A sum of squares for a Heisenberg magnet on an infinite decorated chain of four sites per cell

Site i has spin sᵢ and spin vector Sᵢ (ħ = 1). H is the sum of h over all shifts of the site numbers by multiples of 4. Enclose the ground-state energy per cell, e₀, for
  (a) h = S₁·S₂ + S₂·S₃ + S₂·S₄ + S₄·S₅ + S₄·S₆ + S₄·S₇, with all spins 1/2
  (b) h = 5S₁·S₂ + 5S₂·S₃ + S₂·S₄ + S₄·S₅ + 3S₄·S₆ + S₄·S₇, with all spins 1/2

Bounds are rounded outwards (lower ones down, upper ones up). Percentages come from the rounded numbers as printed.

(a) The aim is to write the energy as a constant plus squares A†A, whose means cannot be negative. Write [i j] for 4Sᵢ·Sⱼ. For spins ½, [i j]² = 3 − 2[i j] and [i j][j k] + [j k][i j] = 2[i k]. H is unchanged by shifts. Average the ground state over them, and write ≃ between operators that then have equal means. Let K = 4h = [1 2] + [2 3] + [2 4] + [4 5] + [4 6] + [4 7], and take
  A₁ = 5 + [2 4] + [4 5] + [4 7]
    A₁² = 34 + 8[2 4] + 8[4 5] + 8[4 7] + 2[2 5] + 2[2 7] + 2[5 7] ≃ 34 + 8[2 4] + 8[4 5] + 8[4 7] + 2[2 5] + 2[2 7] + 2[1 3]
  A₂ = 7 + 2[4 6] + 2[5 6] + 2[6 7] + [6 8]
    A₂² = 88 + 20[4 6] + 20[5 6] + 20[6 7] + 12[6 8] + 8[4 5] + 8[4 7] + 4[4 8] + 8[5 7] + 4[5 8] + 4[7 8] ≃ 88 + 20[4 6] + 20[1 2] + 20[2 3] + 12[2 4] + 8[4 5] + 8[4 7] + 4[4 8] + 8[1 3] + 4[1 4] + 4[3 4]
  A₃ = 2[4 8] + 2[5 8] + [6 8] + 2[7 8]
    A₃² = 39 − 8[4 8] + 8[4 5] + 4[4 6] + 8[4 7] − 8[5 8] + 4[5 6] + 8[5 7] − 2[6 8] + 4[6 7] − 8[7 8] ≃ 39 − 8[4 8] + 8[4 5] + 4[4 6] + 8[4 7] − 8[1 4] + 4[1 2] + 8[1 3] − 2[2 4] + 4[2 3] − 8[3 4]
Let W = 14A₁² + 11A₂² + 5A₃², and compare it with the energy term by term:
operator | coefficient in W | in 240K
[1 2] | 11·20 + 5·4 = 240 | 240
[2 3] | 11·20 + 5·4 = 240 | 240
[2 4] | 14·8 + 11·12 + 5·(−2) = 234 | 240
[4 5] | 14·8 + 11·8 + 5·8 = 240 | 240
[4 6] | 11·20 + 5·4 = 240 | 240
[4 7] | 14·8 + 11·8 + 5·8 = 240 | 240
[2 5] | 14·2 = 28 | 0
[2 7] | 14·2 = 28 | 0
[1 3] | 14·2 + 11·8 + 5·8 = 156 | 0
[4 8] | 11·4 + 5·(−8) = 4 | 0
[1 4] | 11·4 + 5·(−8) = 4 | 0
[3 4] | 11·4 + 5·(−8) = 4 | 0
1 | 14·34 + 11·88 + 5·39 = 1639 | 0
So 240K ≃ W − 1639 + 6[2 4] − 28[2 5] − 28[2 7] − 156[1 3] − 4[4 8] − 4[1 4] − 4[3 4]. As ⟨W⟩ ≥ 0 and each bracket is −3 or 1, 4e₀ ≥ (−1639 − 18 − 28 − 28 − 156 − 4 − 4 − 4)/240 = −7.8375.

For an upper bound, take the state, repeated every four sites, with
  S₄ + S₆ (spin 1) and S₅ + S₇ (spin 1) coupled to spin 0, with scalar product −2
In a group of sites at its largest spin p, Sᵢ acts as sᵢ/p times the group's spin, and an inner bond gives sᵢsⱼ. A bond between separate factors of the state gives ⟨Sᵢᶻ⟩⟨Sⱼᶻ⟩. This gives ⟨h⟩ = −1/2 − 1/2 − 1/2 + 1/4 − 1/2 = −7/4 = −1.75.

Hence −1.9594 ≤ e₀ ≤ −1.75, a gap of 12% of the trial energy's depth below the spectrum's mean (at 0). A ring of 12 sites gives −1.864 (uncertified).

(b) Average as before. Let K = 4h = 5[1 2] + 5[2 3] + [2 4] + [4 5] + 3[4 6] + [4 7], and take
  A₁ = 1 − [4 8] − [5 8] − [6 8] − [7 8]
    A₁² = 13 − 4[4 8] − 4[5 8] − 4[6 8] − 4[7 8] + 2[4 5] + 2[4 6] + 2[4 7] + 2[5 6] + 2[5 7] + 2[6 7] ≃ 13 − 4[4 8] − 4[1 4] − 4[2 4] − 4[3 4] + 2[4 5] + 2[4 6] + 2[4 7] + 2[1 2] + 2[1 3] + 2[2 3]
  A₂ = 15 + 2[4 6] + 4[5 6] + 4[6 7] + [6 8]
    A₂² = 336 + 52[4 6] + 88[5 6] + 88[6 7] + 28[6 8] + 16[4 5] + 16[4 7] + 4[4 8] + 32[5 7] + 8[5 8] + 8[7 8] ≃ 336 + 52[4 6] + 88[1 2] + 88[2 3] + 28[2 4] + 16[4 5] + 16[4 7] + 4[4 8] + 32[1 3] + 8[1 4] + 8[3 4]
Let W = A₁² + A₂²:
operator | in W | in 18K
[1 2] | 2 + 88 = 90 | 90
[2 3] | 2 + 88 = 90 | 90
[2 4] | −4 + 28 = 24 | 18
[4 5] | 2 + 16 = 18 | 18
[4 6] | 2 + 52 = 54 | 54
[4 7] | 2 + 16 = 18 | 18
[4 8] | −4 + 4 = 0 | 0
[1 4] | −4 + 8 = 4 | 0
[3 4] | −4 + 8 = 4 | 0
[1 3] | 2 + 32 = 34 | 0
1 | 13 + 336 = 349 | 0
So 18K ≃ W − 349 − 6[2 4] − 4[1 4] − 4[3 4] − 34[1 3]. Thus 4e₀ ≥ (−349 − 6 − 4 − 4 − 34)/18 = −397/18 ≥ −22.0556.

For an upper bound, take the state, repeated every four sites, with
  S₅ + S₇ (spin 1) and S₄ + S₆ (spin 1) coupled to spin 0, with scalar product −2
This gives ⟨h⟩ = 5·(−1/2) + 5·(−1/2) − 1/2 + 3·(1/4) − 1/2 = −21/4 = −5.25.

Hence −5.5139 ≤ e₀ ≤ −5.25, a gap of 5.0% of the trial energy's depth below the spectrum's mean (at 0). A ring of 12 sites gives −5.294.